Hydrogen in a hard sphere with a rhombic field

In atomic units and without spin, H = ½p² − 1/r + 0.006(x² − y²) in the continuum ball r < 6, with ψ = 0 at its wall. Enclose E, the lowest level with L_z ≡ 0 mod 2, odd parity in y and even parity in z. Levels are counted within that sector.

Bounds are rounded outwards (lower ones and floors down, upper ones up). Gaps come from the printed numbers.

Split off U = 0.006(x² − y²), which is at least −0.216 in the ball. The rest separates, and local energies bound its first levels:
level | orbital (m) | at least | with U = −0.216
1 | 3d (2) | 0.1803 | −0.0357
2 | 5g (2) | 0.6875 | 0.4715
3 | 5g (4) | 0.6875 | 0.4715
4 | 4d (2) | 0.8020 | 0.5860
5 | 7i (2) | 1.3092 | 1.0932

Try f = r²(6 − r)Y(2, 2), where Y(ℓ, m) are normalized spherical harmonics with Condon–Shortley signs, taken real and going as sin mφ.
  (x² − y²)Y(2, 2) = r²[(2√21/21)Y(4, 4)], and ⟨r²⟩ = 1008/55.
With ⟨½p²⟩ = 1/2 and ⟨1/r⟩ = 1/4, E ≤ 0.5 − 0.25 ≤ 0.2500, and the variance is 0.1234. Temple's bound E ≥ ⟨H⟩ − variance/(ρ − ⟨H⟩) needs a floor ρ under level 2 but above ⟨H⟩, and 0.4715 is one.

To raise it, replace U by sU − 0.216(1 − s), so that every level rises with s. A floor ρ for one level then stays valid at larger s. There, each negative root of (H − ρ)v = μ(H − ρ)²v in a basis gives a floor ρ + 1/μ for one of the levels below (Lehmann). With 168 polynomials, and each s chosen beforehand from their Ritz values:
s | floor used | new floors, from level 1 | seconds, given the matrices
1 | 1.0932 for level 5 | 0.1770, 0.6677, 0.6977, 0.8070 | 0.01
With ρ = 0.6677 as the floor for level 2, the single function f gives about 0.25000 − 0.1234/0.4177, so E ≥ −0.05. Four orthogonal functions, each normalized, do better:
function | row of H | row of H² | coefficient
r²(6 − r)Y(2, 2) | 0.25000, 0.24125, 0.05109, 0 | 0.185943, 0.600721, 0.066416, 0.043247 | 100
r²(6 − r)(r − 21/5)Y(2, 2) | 0.24125, 1.03307, 0.03169, 0.03917 | 0.600721, 2.467354, 0.101067, 0.178381 | −23
r⁴(6 − r)Y(4, 4) | 0.05109, 0.03169, 0.86667, 0.52063 | 0.066416, 0.101067, 1.454015, 3.262472 | −10
r⁴(6 − r)(r − 33/7)Y(4, 4) | 0, 0.03917, 0.52063, 2.23737 | 0.043247, 0.178381, 3.262472, 11.656062 | 3
That mixture has ⟨H⟩ ≈ 1919.3015/10638 ≈ 0.18042, ⟨H²⟩ ≈ 370.891846/10638 ≈ 0.034865 and variance 0.00231, so 0.1756 ≤ E ≤ 0.1805.

Lehmann's lower bound is Temple's for the best mixture. Here it and Ritz's upper bound use polynomials in r, x, y and z that vanish at the wall, and Δ ≈ 0.491 is the distance to level 2.
degree | functions | Lehmann from 0.4715 | Lehmann from 0.6677 | Ritz | gap/Δ | seconds, given the matrices
3 | 1 | −0.31 | −0.05 | 0.26 | 0.63 | 0.004
4 | 2 | 0.169 | 0.1751 | 0.1817 | 0.013 | 0.004
5 | 5 | 0.1748 | 0.1768 | 0.1781 | 0.0026 | 0.004
6 | 8 | 0.17679 | 0.176968 | 0.177039 | 1.4e-4 | 0.004
7 | 14 | 0.176965 | 0.177002 | 0.177013 | 2.2e-5 | 0.004
9 | 30 | 0.17700684 | 0.177006938 | 0.177007008 | 1.4e-7 | 0.004

The best function has ⟨x² − y²⟩ ≈ −1.11 (f has 0), and its largest weights are 0.9934 on Y(2, 2), 0.0065 on Y(4, 4), 1.5e-5 on Y(6, 6) and 6.0e-6 on Y(4, 2) (uncertified).

Scaling the applied field:
factor | steps in s | level 2's floor before | after | lower | upper
0.1 | 0 | 0.6659 | 0.6659 | 0.180307 | 0.180308
0.3 | 1 | 0.6227 | 0.6825 | 0.180041 | 0.180042
0.7 | 1 | 0.5363 | 0.6267 | 0.178709 | 0.178710
1 | 1 | 0.4715 | 0.6677 | 0.177006 | 0.177008
1.3 | 1 | 0.4067 | 0.6602 | 0.174697 | 0.174699